Building a superpotential for the cubic soft-core Coulomb potential in two dimensions, one function at a time

In the continuum in two dimensions, H = −½∇² + V(r) in atomic units, with V(r) = −1/(r³ + 8000)^(1/3). Bound the lowest level E with m = 0 and with |m| = 1 by factorizing H. Errors are relative to the binding energy.

Bounds are rounded outwards (lower ones down, upper ones up). Errors come from the printed numbers, unless stated otherwise.

For m = 0 and any φ(r), let A = d/dr − 1/(2r) + φ. On reduced radial functions H = ½A†A + L, where L = V + ½(φ′ + φ/r − φ²), so E ≥ inf L (Barta), as A†A ≥ 0. If the solution of Au = 0 has a finite norm and energy, it gives the upper bound ⟨L⟩. Maximizing inf L is a convex problem. Of 27 candidate terms, each step adds the one that does best and can be rounded and proved in interval arithmetic, with near ties going to the shorter formula. A few of the others, picked by rank, are compared with it, using unrounded and uncertified optima. The tables give each step's bounds, L at a few radii, and the time to round and prove the lower bound. Errors are measured from the middle of the node count's interval.

1. Alone, r/(2500 + r²) leaves an error of 1.2%. Using r e^(−0.0004r²) instead would make it about the same, and using r e^(−0.02r) instead would make it 1.9 times as large. With φ = 19r/(2500 + r²), L = −1/(8000 + r³)^(1/3) + 19/(2500 + r²) − 199.5r²/(2500 + r²)² ≥ −0.04378, tightest at r ≈ 12. Here u = √r (2500 + r²)^(−19/2).
2. Adding r e^(−0.05r) removes 69% of the error. That gain would be 97% as large with r/√(400 + r²), under 1% with 1/√r and under 1% with a constant. With φ = 23.3r/(2500 + r²) − 0.00273r e^(−0.05r), L = −0.00273e^(−0.05r) + 0.00006825r e^(−0.05r) − 0.00000372645r²e^(−0.1r) − 1/(8000 + r³)^(1/3) + 23.3/(2500 + r²) + 0.063609r²e^(−0.05r)/(2500 + r²) − 294.745r²/(2500 + r²)² ≥ −0.04342, tightest at r ≈ 0 and 12. Here u = √r (2500 + r²)^(−11.65) exp(−1.092e^(−0.05r) − 0.0546r e^(−0.05r)).
3. Adding r e^(−0.5r) removes 42% of the error. That gain would be 95% as large with r/(4 + r²), 83% with a constant and under 1% with 1/r. With φ = 23.7r/(2500 + r²) − 0.0033r e^(−0.05r) + 0.0006r e^(−0.5r), φ′ = −23.7(50 + r)(r − 50)/(2500 + r²)² + 0.000165(r − 20)e^(−0.05r) + 0.0003(2 − r)e^(−0.5r) and L ≥ −0.043352, tightest at r ≈ 1.7 and 10.
4. Adding r e^(−0.0004r²) removes 68% of the error. That gain would be 94% as large with r e^(−0.02r). The term r/(2500 + r²) drops out. With φ = −0.00394r e^(−0.05r) + 0.0016r e^(−0.5r) + 0.009998r e^(−0.0004r²), φ′ = 0.000197(r − 20)e^(−0.05r) + 0.0008(2 − r)e^(−0.5r) + 0.0000079984(1250 − r²)e^(−0.0004r²) and L ≥ −0.043288, tightest at r ≈ 3.5, 12 and 25.
5. Adding r e^(−0.04r²) removes 58% of the error. That gain would be 52% as large with r/(4 + r²). With φ = −0.004032r e^(−0.05r) + 0.00055r e^(−0.5r) + 0.01003r e^(−0.0004r²) + 0.000244r e^(−0.04r²), φ′ = 0.0002016(r − 20)e^(−0.05r) + 0.000275(2 − r)e^(−0.5r) + 0.000008024(1250 − r²)e^(−0.0004r²) + 0.00000976(25 − 2r²)e^(−0.04r²) and L ≥ −0.043271, tightest at r ≈ 5.6, 11 and 25.

A validated node count gives −0.043258484 < E < −0.043258483.
step | lower | error | upper | error | L(0.8) | L(4.8) | L(9.8) | L(16) | L(30) | time
1 | −0.04378 | 1.2% | −0.043245 | 0.031% | −0.04242 | −0.04296 | −0.04370 | −0.04339 | −0.04051 | 30 ms
2 | −0.04342 | 0.37% | −0.04325816 | 0.00075% | −0.04327 | −0.04309 | −0.04336 | −0.04332 | −0.04323 | 80 ms
3 | −0.043352 | 0.22% | −0.04325753 | 0.0022% | −0.043324 | −0.043300 | −0.043350 | −0.043136 | −0.043119 | 0.1 s
4 | −0.043288 | 0.068% | u ∉ L² | – | −0.042875 | −0.043270 | −0.043271 | −0.043264 | −0.043050 | 0.2 s
5 | −0.043271 | 0.029% | u ∉ L² | – | −0.043258 | −0.043269 | −0.043268 | −0.043238 | −0.043051 | 0.3 s

Refitting without one term multiplies the final unrounded error by 43 (r e^(−0.05r)), 3.4 (r e^(−0.5r)), 160 (r e^(−0.0004r²)) and 2.5 (r e^(−0.04r²)). At step 4 the dual optimum (uncertified), the lowest-energy distribution that these terms can't rule out, puts probabilities 0.31, 0.62 and 0.07 at r ≈ 3.39, 12.4 and 24.6. Its ⟨r⟩ ≈ 10.5 and ⟨V⟩ ≈ −0.0468 compare with the true 10.5 and −0.0468.

For |m| = 1, L = V + ½(φ′ + 3φ/r − φ²).

1. Alone, r/(2500 + r²) leaves an error of 0.86%. Using r e^(−0.0004r²) instead would make it 1.2 times as large, and using r e^(−0.02r) instead would make it 2.6 times as large. With φ = 20r/(2500 + r²), L = −1/(8000 + r³)^(1/3) + 40/(2500 + r²) − 220r²/(2500 + r²)² ≥ −0.03647, tightest at r ≈ 16. Here u = r^(3/2) (2500 + r²)⁻¹⁰.
2. Adding r/(100 + r²) removes 80% of the error. That gain would be 94% as large with r/√(100 + r²). With φ = 20.83r/(2500 + r²) − 0.144r/(100 + r²), L = −1/(8000 + r³)^(1/3) − 0.288/(100 + r²) + 41.66/(2500 + r²) + 0.133632r²/(100 + r²)² + 2.99952r²/((100 + r²)(2500 + r²)) − 237.77445r²/(2500 + r²)² ≥ −0.036221, tightest at r ≈ 0 and 15. Here u = r^(3/2) (100 + r²)^(0.072) (2500 + r²)^(−10.415).
3. Adding r e^(−0.04r²) removes 37% of the error. That gain would be 86% as large with r/√(25 + r²). With φ = 20.9r/(2500 + r²) − 0.168r/(100 + r²) + 0.0004r e^(−0.04r²), φ′ = −20.9(50 + r)(r − 50)/(2500 + r²)² + 0.168(10 + r)(r − 10)/(100 + r²)² + 0.000016(25 − 2r²)e^(−0.04r²) and L ≥ −0.036198, tightest at r ≈ 14.

A validated node count gives −0.0361582970 < E < −0.0361582968.
step | lower | error | upper | error | L(4) | L(9.8) | L(16) | L(22) | L(30) | time
1 | −0.03647 | 0.86% | −0.0361535 | 0.013% | −0.03453 | −0.03591 | −0.03646 | −0.03626 | −0.03593 | 30 ms
2 | −0.036221 | 0.17% | −0.03615818 | 0.00032% | −0.036070 | −0.036090 | −0.036217 | −0.036144 | −0.036204 | 0.1 s
3 | −0.036198 | 0.11% | −0.036158211 | 0.00024% | −0.036116 | −0.036177 | −0.036179 | −0.036091 | −0.036176 | 0.2 s

These factorizations alone put the excitation energy between 0.007060 and 0.007113.